Bounds along a uniform stretch of LiH₄⁵⁺ (centred square)

Two electrons move in the continuum around fixed nuclei: H(1), H(2), H(3) and H(4) go round a square, at a distance R from Li at its centre. In atomic units Ĥ = h₁ + h₂ + 1/r₁₂ + 15.8284…/R, with h = −∇²/2 − 3/r_Li − 1/r_H(1) − 1/r_H(2) − 1/r_H(3) − 1/r_H(4), and the last term of Ĥ is the Coulomb energy among the centres. A third electron is also added, with its own h and repulsions. The point group is D4h, with Li at (0, 0, 0)R and H(1) at (1.00, 0, 0)R and the others placed by symmetry. Enclose the lowest singlet, triplet, doublet and quartet at R = 1, 1.5 and 2.5, and the two-electron levels between those sizes.

Bounds are rounded outwards (lower ones down, upper ones up), with a²L rounded down and the tangents' coefficients up. Gaps come from the printed numbers.

Certified lower bounds on the lowest few levels of h are:

R | 1a₁g | 1eu | 2a₁g | 1a₂u
1 | −8.488 | −4.615 | −3.929 | −3.917
1.5 | −7.171 | −3.784 | −3.527 | −3.288
2.5 | −6.102 | −2.816 | −2.770 | −2.585

The electrons' repulsion is positive, so filling those levels gives a lower bound, called bare. Bazley's bound restores part of the repulsion, by the Cauchy–Schwarz inequality 1/r₁₂ ≥ (Q r₁₂ Q)⁻¹ on a set Q of orbital pairs. Correlated Gaussians give the upper bound. If that lies below Bazley's bound ρ on the next level of the same symmetry (or a later one, if several are treated together), their residual, weighted by the inverse kinetic energy, gives a third lower bound (Temple and Lehmann). The lowest singlet has no node and so is totally symmetric, while for other spins the lower bounds are taken over every symmetry and Gaussians are tried in the likeliest. The leading configurations' weights are uncertified. These first tables omit the Coulomb energy among the centres, and give in brackets the gap to the upper bound as a share of the trial function's mean electron repulsion W.

R | lowest singlet found | W | bare | Bazley | ρ | best enclosure
1 | ¹A₁g (1a₁g)² 97% | 1.635 | −16.976 | −15.315 (6.6%) | −11.443 | [−15.2063610, −15.2063504] (0.00065%)
1.5 | ¹A₁g (1a₁g)² 97% | 1.569 | −14.342 | −12.748 (8.2%) | −9.885 | [−12.61867929, −12.61866989] (0.00060%)
2.5 | ¹A₁g (1a₁g)² 96% | 1.566 | −12.204 | −10.629 (9.5%) | −8.28 | [−10.48099302, −10.48098886] (0.00027%)

R | lowest triplet found | W | bare | Bazley | ρ | best enclosure
1 | ³Eu 1a₁g 1eu 99% | 0.861 | −13.103 | −12.223 (1.5%) | −10.218 | [−12.2097547, −12.2097220] (0.0038%)
1.5 | ³Eu 1a₁g 1eu 98% | 0.718 | −10.955 | −10.214 (1.8%) | −8.719 | [−10.201417, −10.201215] (0.028%)
2.5 | ³A₁g 1a₁g 2a₁g 97% | 0.503 | −8.918 | −8.343 (1.5%) | −7.573 | [−8.335476, −8.335373] (0.020%)

The other symmetries are above −10.034 at R = 1.5 and above −8.315571 at 2.5, so ³Eu and ³A₁g cross between those sizes.

R | lowest doublet found | W | bare | Bazley | ρ | best enclosure
1 | ²Eu | 3.256 | −21.591 | −18.163 (4.1%) | −16.583 | [−18.0458, −18.0285] (0.53%)
1.5 | ²Eu | 2.868 | −18.126 | −15.083 (5.1%) | −13.868 | [−14.9545, −14.9374] (0.60%)
2.5 | ²A₁g | 2.477 | −15.020 | −12.374 (6.6%) | −11.739 | [−12.346, −12.2107] (5.5%)

R | lowest quartet found | W | bare | Bazley | ρ | best enclosure
1 | ⁴A₂g | 2.328 | −17.718 | −15.282 (1.3%) | −13.525 | [−15.2681, −15.2524] (0.67%)
1.5 | ⁴A₂g | 1.899 | −14.739 | −12.727 (1.4%) | −11.381 | [−12.7181, −12.7004] (0.93%)
2.5 | ⁴Eu | 1.294 | −11.734 | −10.260 (1.4%) | −9.928 | [−10.260, −10.2422] (1.4%)

The other symmetries are above −12.634 at R = 1.5 and above −10.180 at 2.5, so ⁴A₂g and ⁴Eu cross between those sizes.

R | triplet − singlet with Bazley's bounds | with the best
1 | [2.9833504, 3.1052780] | [2.9965957, 2.9966390]
1.5 | [2.40466989, 2.546785] | [2.41725289, 2.41746429]
2.5 | [2.13798886, 2.293627] | [2.14551286, 2.14562002]

Scaling lengths by R turns R²Ĥ into a kinetic energy plus R times a fixed potential, so for the total energy R²E is concave. At each size a, adding the centres' unrounded energy gives totals L ≤ E ≤ U. Chords of a²L bound R²E from below, and the trial function, of kinetic energy T, gives the tangent a²T + a(U − T)R from above. U is raised by 0.0001, which covers the rounding of T for R ≥ a/2.

a | singlet [L, U] | T | a²L | tangent | halfway to the next size
1 | [0.6220, 0.6222] | 7.7312 | 0.6220 | 7.7312 − 7.1090R | E(1.25) ∈ [−1.29, −0.73]
1.5 | [−2.0664, −2.0662] | 7.3013 | −4.6494 | 16.4280 − 14.0512R | E(2) ∈ [−3.83, −2.91]
2.5 | [−4.1497, −4.1495] | 7.2748 | −25.9357 | 45.4675 − 28.5607R | —

a | triplet [L, U] | T | a²L | tangent | halfway to the next size
1 | [3.6186, 3.6189] | 6.7055 | 3.6186 | 6.7055 − 3.0866R | E(1.25) ∈ [1.41, 1.82]
1.5 | [0.3508, 0.3512] | 5.8223 | 0.7893 | 13.1002 − 8.2066R | E(2) ∈ [−1.47, −0.82]
2.5 | [−2.0042, −2.0039] | 5.4272 | −12.5263 | 33.9200 − 18.5777R | —